A lower bound worked in full for trans-1,2-diaminoethylene (H₂NCHCHNH₂), (4e, 4o)

The model geometry is Ci, with these bond lengths in Å: C1–N1, C2–N2 1.40; C1–C2 1.33; C1–H1, C2–H4 1.08; N1–H2, N2–H5 1.01; N1–H3, N2–H6 1.01. Angles: C2–C1–N1 125°, H1–C1–N1 114°, H2–N1–C1 112°, H3–N1–C1 113°. Dihedrals: C2–C1–N1–H2 −15°, H3–N1–C1–C2 −141°, H4–C2–C1–N1 4°, N2–C2–C1–N1 180°, H1–C1–N1–H2 about 169°. H is the Coulomb Hamiltonian of 4 electrons in the 4 natural orbitals of a ¹Ag CASSCF/cc-pVDZ solution, with 14 inner orbitals (7 ag, 7 au) kept full.

Orbitals (Ci labels; main atomic weights):
1 (ag): σ(C1–C2); C 2p 70%, C 2s 27%
2 (au): π(C1–C2); C 2p 95%
3 (ag): π*(C1–C2); C 2p 92%
4 (au): σ*(C1–C2); C 2s 51%, C 2p 45%

With E_pq = Σ_σ a†_pσ a_qσ, and leaving out the constant energy of the nuclei and inner orbitals, H = Σ h_pq E_pq + ½ Σ (pq|rs)(E_pq E_rs − δ_qr E_ps). The integrals below, rounded to whole millihartrees (mEh), define this finite model, whose lower bounds say nothing about the continuum. Those not related to them by permutation symmetry are zero.
h₁₁ = −2490, h₂₂ = −1771, h₃₃ = −1491, h₄₄ = −1277, h₂₄ = −2
(11|11) = 744, (22|22) = 459, (33|33) = 512, (44|44) = 704, (11|22) = 519, (11|33) = 525, (11|44) = 698, (22|33) = 472, (22|44) = 519, (33|44) = 550
(12|12) = 61, (13|13) = 21, (14|14) = 153, (23|23) = 139, (24|24) = 37, (34|34) = 57
(11|24) = 1, (12|14) = 1, (12|23) = 1, (12|34) = 53, (13|24) = 28, (14|23) = 115, (23|34) = −1, (24|44) = 1

Enclose its lowest singlet energy E by a trial state and a certificate short enough to check.

Energy bounds are rounded outwards (lower ones down, upper ones up), and floors on eigenvalues and the certificate's constant are rounded down. Gaps come from the printed energies.

The determinant Φ with occupations |2200⟩ has E₀ = 2h₁₁ + 2h₂₂ + (11|11) + (22|22) + 4(11|22) − 2(12|12) = −5365. These orthogonal functions have its spin:
E₃₂²Φ/2, with coupling to Φ (23|23) = 139, lies −2h₂₂ + 2h₃₃ − (22|22) + (33|33) − 4(11|22) + 4(11|33) + 2(12|12) − 2(13|13) = 717 above it
E₃₂E₄₁Φ, with squared norm 4 and coupling to Φ −2(13|24) + 4(14|23) = 404
E₄₁²Φ/2, with coupling to Φ (14|14) = 153
On Φ and these, H − E₀ has the lower triangle [0; 139, 717; 404, 354, 7292; 153, 0, 354, 2434]. The coefficients 1, −0.16, −0.04, −0.06 give E ≤ −5365 − 50.1448/1.0356 ≤ −5413.42. Full CI, which is numerically exact, gives E ≤ −5417.911, so the correlation energy E₀ − E is 52.911 mEh.

On 4 electrons, H is a sum over pairs of K = (h + h′)/3 + v, where h and h′ act on the pair's two electrons and v is their repulsion. A singlet has on average 3 singlet and 3 triplet pairs. Each costs at least K's lowest eigenvalue for its spin (the D condition). The normalized pair 11 has 2×(−2490)/3 + 744 = −916.0, and 12 has (−2490 − 1771)/3 + 519 ± 61. Here are K's blocks, as rounded lower triangles, each with a floor on its eigenvalues that was proved by exact elimination.
Singlet 11, 13, 22, 24, 33, 44: [−916.0; 0, −781.0; 61.0, 1.4, −721.7; 1.4, 168.0, −0.9, −460.0; 21.0, 0, 139.0, −1.4, −482.0; 153.0, 0, 37.0, 0.5, 57.0, −147.3] ≥ −958.5
Singlet 12, 14, 23, 34: [−840.3; 1.3, −404.7; 1.0, 81.0, −476.3; 143.0, 0, −1.7, −315.7] ≥ −876.8
Triplet 12, 14, 23, 34: [−962.3; −0.7, −710.7; 1.0, 25.0, −754.3; −87.0, 0, −0.3, −429.7] ≥ −976.2
Triplet 13, 24: [−823.0; −62.0, −534.0] ≥ −835.8
So E ≥ −3×958.5 − 3×976.2 = −5804.1, a gap of 730% of the correlation energy.

Holes give the Q condition. The full shell has the Fock elements F₁₁ = −2490 + 744 + 2×519 − 61 + 2×525 − 21 + 2×698 − 153 = 1503, F₂₂ = −1771 + 459 + 2×519 − 61 + 2×472 − 139 + 2×519 − 37 = 1471, F₃₃ = −1491 + 512 + 2×525 − 21 + 2×472 − 139 + 2×550 − 57 = 1898, F₄₄ = −1277 + 704 + 2×698 − 153 + 2×519 − 37 + 2×550 − 57 = 2714, F₁₃ = −1 and F₂₄ = 1, and the energy tr(h + F) = 557. Its 4 holes have −F for h and the same repulsion, and form 3 singlet and 3 triplet pairs.
Singlet 11, 13, 22, 24, 33, 44: [−258.0; 0.5, −587.7; 61.0, 1.4, −521.7; 1.4, 168.0, −0.5, −839.0; 21.0, 0.5, 139.0, −1.4, −753.3; 153.0, 0, 37.0, 0.9, 57.0, −1105.3] ≥ −1139.4
Singlet 12, 14, 23, 34: [−411.3; 1.7, −554.7; 1.3, 81.0, −512.0; 143.0, 0.3, −1.3, −930.3] ≥ −967.2
Triplet 12, 14, 23, 34: [−533.3; −0.3, −860.7; 0.7, 25.0, −790.0; −87.0, 0.3, −0.7, −1044.3] ≥ −1058.8
Triplet 13, 24: [−629.7; −62.0, −913.0] ≥ −926.0
So E ≥ 557 − 3×1139.4 − 3×1058.8 = −6037.6, a gap of 1171%.

Subtracting squares first does better. Let γ_pq = ⟨E_pq⟩ and Γ_pq,rs = Σ_στ ⟨a†_pσ a†_qτ a_sτ a_rσ⟩ = Γ_qp,sr = Γ_rs,pq in a real state, so that ⟨H⟩ = Σ h_pq γ_pq + ½ Σ (pr|qs) Γ_pq,rs. ‖B‖² is ⟨B†B⟩ summed over any spin components, P†_pq = a†_p↑a†_q↓ + a†_q↑a†_p↓ (one term if p = q), T†_pq creates a normalized triplet pair, and σ_pq = a†_p σ a_q with Pauli's matrices.
s₁ = ‖T†₁₄‖² = 3 − 1.5γ₁₁ − 1.5γ₄₄ + 0.5Γ₁₄,₁₄ − 0.5Γ₁₄,₄₁
s₂ = ‖E₁₄ + 0.38E₂₃ + 0.15E₃₂ + 0.09E₄₁‖² = 0.0081γ₁₁ + 0.0225γ₂₂ + 0.1444γ₃₃ + γ₄₄ + 1.0081Γ₁₄,₄₁ + 0.1669Γ₂₃,₃₂ + 0.18Γ₁₁,₄₄ + 0.3684Γ₁₂,₄₃ + 0.787Γ₁₃,₄₂ + 0.114Γ₂₂,₃₃
s₃ = ‖P†₁₁ + 0.28P†₂₂ + 0.07P†₃₃ + 0.07P†₄₄‖² = 1.0882 − γ₁₁ − 0.0784γ₂₂ − 0.0049γ₃₃ − 0.0049γ₄₄ + 0.5Γ₁₁,₁₁ + 0.0392Γ₂₂,₂₂ + 0.00245Γ₃₃,₃₃ + 0.00245Γ₄₄,₄₄ + 0.28Γ₁₁,₂₂ + 0.07Γ₁₁,₃₃ + 0.07Γ₁₁,₄₄ + 0.0196Γ₂₂,₃₃ + 0.0196Γ₂₂,₄₄ + 0.0049Γ₃₃,₄₄
s₄ = ‖E₁₂ + 0.6E₄₃ + 0.01E₂₃ + 0.01E₃₂‖² = 1.0001γ₂₂ + 0.3601γ₃₃ + Γ₁₂,₂₁ + 0.0002Γ₂₃,₃₂ + 0.36Γ₃₄,₄₃ + 0.02Γ₁₂,₂₃ + 0.02Γ₁₃,₂₂ + 1.2Γ₁₃,₂₄ + 0.0002Γ₂₂,₃₃ + 0.012Γ₂₃,₃₄ + 0.012Γ₂₄,₃₃
s₅ = ‖σ₁₄ + 0.37σ₂₃ − 0.11σ₃₂ − 0.08σ₄₁‖² = 0.0192γ₁₁ + 0.0363γ₂₂ + 0.4107γ₃₃ + 3γ₄₄ − 2.0128Γ₁₄,₁₄ − 1.0064Γ₁₄,₄₁ − 0.298Γ₂₃,₂₃ − 0.149Γ₂₃,₃₂ + 0.48Γ₁₁,₄₄ + 0.5584Γ₁₂,₃₄ + 0.2792Γ₁₂,₄₃ − 1.5152Γ₁₃,₂₄ − 0.7576Γ₁₃,₄₂ + 0.2442Γ₂₂,₃₃
s₆ = ‖E₂₃ − 0.41E₁₄ + 0.13E₃₂ + 0.06E₄₁‖² = 0.0036γ₁₁ + 0.0169γ₂₂ + γ₃₃ + 0.1681γ₄₄ + 0.1717Γ₁₄,₄₁ + 1.0169Γ₂₃,₃₂ − 0.0492Γ₁₁,₄₄ + 0.0134Γ₁₂,₄₃ − 0.8044Γ₁₃,₄₂ + 0.26Γ₂₂,₃₃
s₇ = ‖E₂₄ + 0.83E₁₃ + 0.05E₄₂‖² = 0.0025γ₂₂ + 0.6889γ₃₃ + γ₄₄ + 0.6889Γ₁₃,₃₁ + 1.0025Γ₂₄,₄₂ + 0.083Γ₁₂,₃₄ + 1.66Γ₁₄,₃₂ + 0.1Γ₂₂,₄₄
s₈ = ‖P†₂₂ − 0.29P†₁₁ + 0.16P†₃₃ + 0.01P†₄₄‖² = 1.1098 − 0.0841γ₁₁ − γ₂₂ − 0.0256γ₃₃ − 0.0001γ₄₄ + 0.04205Γ₁₁,₁₁ + 0.5Γ₂₂,₂₂ + 0.0128Γ₃₃,₃₃ + 0.00005Γ₄₄,₄₄ − 0.29Γ₁₁,₂₂ − 0.0464Γ₁₁,₃₃ − 0.0029Γ₁₁,₄₄ + 0.16Γ₂₂,₃₃ + 0.01Γ₂₂,₄₄ + 0.0016Γ₃₃,₄₄
s₉ = ‖E₁₃ − 0.83E₂₄ − 0.01E₄₂‖² = 0.0001γ₂₂ + γ₃₃ + 0.6889γ₄₄ + Γ₁₃,₃₁ + 0.689Γ₂₄,₄₂ − 0.02Γ₁₂,₃₄ − 1.66Γ₁₄,₃₂ + 0.0166Γ₂₂,₄₄

In ⟨H⟩ − 169s₁ − 523.3s₂ − 236s₃ − 120s₄ − 54s₅ − 133s₆ − 108.6s₇ − 24s₈ − 15.2s₉, these coefficients change:
constant: −3×169 − 1.0882×236 − 1.1098×24 ≥ −790.46
γ₁₁: −2490 + 1.5×169 − 0.0081×523.3 + 236 − 0.0192×54 − 0.0036×133 + 0.0841×24 ≈ −2004.24
γ₂₂: −1771 − 0.0225×523.3 + 0.0784×236 − 1.0001×120 − 0.0363×54 − 0.0169×133 − 0.0025×108.6 + 24 − 0.0001×15.2 ≈ −1864.76
γ₃₃: −1491 − 0.1444×523.3 + 0.0049×236 − 0.3601×120 − 0.4107×54 − 133 − 0.6889×108.6 + 0.0256×24 − 15.2 ≈ −1853.2
γ₄₄: −1277 + 1.5×169 − 523.3 + 0.0049×236 − 3×54 − 0.1681×133 − 108.6 + 0.0001×24 − 0.6889×15.2 ≈ −1849.07
Γ₁₁,₁₁: 372 − 0.5×236 − 0.04205×24 ≈ 252.99
Γ₁₂,₂₁: 61 − 120 = −59
Γ₁₃,₃₁: 21 − 0.6889×108.6 − 15.2 ≈ −69.01
Γ₁₄,₁₄: 698 − 0.5×169 + 2.0128×54 ≈ 722.19
Γ₁₄,₄₁: 153 + 0.5×169 − 1.0081×523.3 + 1.0064×54 − 0.1717×133 ≈ −258.53
Γ₂₂,₂₂: 229.5 − 0.0392×236 − 0.5×24 ≈ 208.25
Γ₂₃,₂₃: 472 + 0.298×54 ≈ 488.09
Γ₂₃,₃₂: 139 − 0.1669×523.3 − 0.0002×120 + 0.149×54 − 1.0169×133 ≈ −75.56
Γ₂₄,₄₂: 37 − 1.0025×108.6 − 0.689×15.2 ≈ −82.34
Γ₃₃,₃₃: 256 − 0.00245×236 − 0.0128×24 ≈ 255.11
Γ₃₄,₄₃: 57 − 0.36×120 = 13.8
Γ₄₄,₄₄: 352 − 0.00245×236 − 0.00005×24 ≈ 351.42
Γ₁₁,₂₂: 61 − 0.28×236 + 0.29×24 = 1.88
Γ₁₁,₃₃: 21 − 0.07×236 + 0.0464×24 ≈ 5.59
Γ₁₁,₄₄: 153 − 0.18×523.3 − 0.07×236 − 0.48×54 + 0.0492×133 + 0.0029×24 ≈ 22.98
Γ₁₂,₂₃: 2 − 0.02×120 = −0.4
Γ₁₂,₃₄: 56 − 0.5584×54 − 0.083×108.6 + 0.02×15.2 ≈ 17.14
Γ₁₂,₄₃: 230 − 0.3684×523.3 − 0.2792×54 − 0.0134×133 ≈ 20.36
Γ₁₃,₂₂: 2 − 0.02×120 = −0.4
Γ₁₃,₂₄: 106 − 1.2×120 + 1.5152×54 ≈ 43.82
Γ₁₃,₄₂: 230 − 0.787×523.3 + 0.7576×54 + 0.8044×133 ≈ −33.94
Γ₁₄,₃₂: 56 − 1.66×108.6 + 1.66×15.2 ≈ −99.04
Γ₂₂,₃₃: 139 − 0.114×523.3 − 0.0196×236 − 0.0002×120 − 0.2442×54 − 0.26×133 − 0.16×24 ≈ 23.09
Γ₂₂,₄₄: 37 − 0.0196×236 − 0.1×108.6 − 0.01×24 − 0.0166×15.2 ≈ 21.02
Γ₂₃,₃₄: −2 − 0.012×120 = −3.44
Γ₂₄,₃₃: −2 − 0.012×120 = −3.44
Γ₃₃,₄₄: 57 − 0.0049×236 − 0.0016×24 ≈ 55.81
Sharing each, unrounded, among its equal moments gives new integrals, and a new K.
Singlet 11, 13, 22, 24, 33, 44: [−830.18; 0, −829.83; 1.88, −0.28, −826.68; 1.41, 4.94, −0.94, −801.29; 5.59, 0, 23.09, −2.43, −725.24; 22.98, 0, 21.02, 0.47, 55.81, −529.87] ≥ −832.05
Singlet 12, 14, 23, 34: [−829.67; 1.33, −820.77; −0.20, 3.48, −826.79; 18.75, 0, −2.39, −670.29] ≥ −832.03
Triplet 12, 14, 23, 34: [−711.67; −0.67, −303.71; −0.20, 102.52, −675.66; −1.61, 0, −1.05, −697.89] ≥ −711.86
Triplet 13, 24: [−691.80; 38.88, −636.60] ≥ −711.89
So E ≥ −790.46 − 3×832.05 − 3×711.89 = −5422.28, a gap of 8.3%, and with the short trial state −5422.28 ≤ E ≤ −5413.42.

What each square buys, with the weights optimized afresh each time:
square | E ≥ with those up to it | E ≥ with all but it
s₁ | −5662 | −5537.9
s₂ | −5587.9 | −5532.8
s₃ | −5536.4 | −5534.2
s₄ | −5435.9 | −5520.3
s₅ | −5434.2 | −5431.6
s₆ | −5430.6 | −5433.9
s₇ | −5423.2 | −5429.0
s₈ | −5422.8 | −5423.2
s₉ | −5422.0 | −5422.8

A semidefinite program over all squares of aa, a†a† and a†a (DQG) certifies −5419.075 (a gap of 2.2%, in 0.06 s). Adding T1 and T2′, the sums of two squares of cubic operators whose three-electron terms cancel, gives −5417.914 (a gap of 0.0057%, in 0.2 s).